Consistent marginals for the spin-1 Ising chain with a field along z and a Dzyaloshinskii–Moriya term

Each site n ∈ ℤ has a spin Sₙ of length 1 (ħ = 1), and

H = Σₙ [SˣₙSˣₙ₊₁ − 0.5 Sᶻₙ + SᶻₙSˣₙ₊₁ − SˣₙSᶻₙ₊₁].

Bound the ground-state energy per site, e, by requiring a cluster's density matrix to look translation invariant.

Gaps and percentages come from the printed, rounded numbers, unless stated otherwise.

On S₁S₂, sharing each term equally among its copies gives

K = Sˣ₁Sˣ₂ − (1/4) (Sᶻ₁ + Sᶻ₂) + Sᶻ₁Sˣ₂ − Sˣ₁Sᶻ₂,

whose translates add up to H. The lowest of the 9 levels of K is −1.9516. So e ≥ −1.952 (bounds are verified and rounded outwards). Averaged over translations, the true state has the same reduced density matrix (marginal) on S₁ and S₂, and minimizing ⟨K⟩ under that condition raises the bound to −1.586. To see what matters, each row below requires one more operator to have the same mean on all its copies in the cluster. Each was picked for its gain and simplicity, from up to 13 tried at that step. Any last rows that gained almost nothing are left out.

operator | copies' means in the previous optimal density matrix | e ≥ | part of the full gain so far
Sˣₙ | 0.77, −0.77 | −1.749 | 55%

The multipliers of these conditions add terms that cancel between translates. Rounded, they give the certificate

K′ = Sˣ₁Sˣ₂ − 0.25 Sᶻ₁ − 0.25 Sᶻ₂ + Sᶻ₁Sˣ₂ − Sˣ₁Sᶻ₂ + 0.15 Sˣ₁ − 0.15 Sˣ₂.

The lowest of the 9 levels of K′ is −1.7485. So e ≥ −1.749. The full −1.586 uses all the conditions, in a separate certificate.

On S₁S₂S₃, equal shares give −1.493, and equal marginals on S₁S₂ and S₂S₃ give −1.376.

operator | copies' means in the previous optimal density matrix | e ≥ | part of the full gain so far | lost if only this row is dropped (from unrounded values)
SᶻₙSˣₙ₊₁ | −0.69, −0.16 | −1.442 | 44% | 40%
(Sᶻₙ)² | 0.78, 0.66, 0.81 | −1.426 | 57% | 0.1%
SᶻₙSˣₙ₊₁ − SˣₙSᶻₙ₊₁ | −0.83, −0.99 | −1.422 | 61% | 20%
(Sˣₙ)² | 0.847, 0.778, 0.847 | −1.400 | 79% | 21%
Sˣₙ | 0.10, 0.00, −0.10 | −1.400 | 79% | 12%
Sᶻₙ | 0.25, 0.07, 0.25 | −1.384 | 93% | 11%
Sˣₙ(Sˣₙ₊₁)² | −0.047, −0.080 | −1.382 | 95% | 1%

Rounded, the multipliers of these conditions give

K″ = 0.5 Sˣ₁Sˣ₂ + 0.5 Sˣ₂Sˣ₃ − 0.09 Sᶻ₁ − 0.3 Sᶻ₂ − 0.11 Sᶻ₃ + 0.78 (Sᶻ₁Sˣ₂ − Sˣ₁Sᶻ₂) + 0.22 (Sᶻ₂Sˣ₃ − Sˣ₂Sᶻ₃) − 0.57 Sᶻ₁Sˣ₂ + 0.57 Sᶻ₂Sˣ₃ + 0.03 (Sᶻ₂)² − 0.03 (Sᶻ₃)² + 0.34 (Sˣ₁)² − 0.66 (Sˣ₂)² + 0.32 (Sˣ₃)² + 0.03 Sˣ₁ + 0.09 Sˣ₂ − 0.12 Sˣ₃ + 0.09 Sˣ₁(Sˣ₂)² − 0.09 Sˣ₂(Sˣ₃)².

The lowest of the 27 levels of K″ is −1.3875. So e ≥ −1.388. The last row's −1.382 uses the multipliers before rounding, and the full −1.376 uses all the conditions, in separate certificates.

Matrix-product states of bond dimension χ give e ≤ −1.289 (χ = 2), −1.295 (χ = 4) and −1.296 (χ = 8 to 32). The best product state found has −1.2040, so the correlation energy is about 0.0920. The table's three lower bounds impose no condition, equal means for the terms of H, and equal marginals. The gap from the third to −1.296 is given relative to the correlation energy.

cluster | states | no condition | terms of H | marginals | gap | time
S₁S₂ | 9 | −1.952 | −1.952 | −1.586 | 315% | 0.2 s
S₁S₂S₃ | 27 | −1.493 | −1.492 | −1.376 | 87% | 0.01 s
S₁…S₄ | 81 | −1.522 | −1.386 | −1.328 | 35% | 0.09 s

Hence −1.328 ≤ e ≤ −1.296. The lower bound comes from the marginals on S₁…S₄, by a separate certificate that is not printed. On S₁…S₄, operators outside H close 64% of the gap left at −1.386.

uncertified mean (a selection) | optimum on 2 spins | on 4 | trial state
SˣₙSˣₙ₊₁ | −0.316 | −0.298 | −0.321
Sᶻₙ | 0.017 | 0.070 | 0.112
SᶻₙSˣₙ₊₁ − SˣₙSᶻₙ₊₁ | −1.261 | −0.995 | −0.919

The optimum has entropy under 0.01 bits on S₁S₂ but 1.49 on S₁, a drop that no translation-invariant state can have. On S₁…S₄ the drop is 0.95 bits.

With coefficient g on O = SᶻₙSˣₙ₊₁ − SˣₙSᶻₙ₊₁, equal marginals within S₁…S₄ and freshly optimized trial states with χ ≤ 16 give:

g | e ≥ | e ≤ | product state | gap | ⟨O⟩ at the optimum | in the trial state
0.25 | −1.064070 | −1.064049 | −1.062500 | 1.4% | −0.010 | −0.010
0.5 | −1.06843 | −1.06832 | −1.06250 | 1.9% | −0.027 | −0.026
1 | −1.328 | −1.296 | −1.2040 | 35% | −0.995 | −0.919
1.5 | −1.862 | −1.787 | −1.610 | 42% | −1.107 | −1.037
2 | −2.423 | −2.316 | −2.078 | 45% | −1.135 | −1.073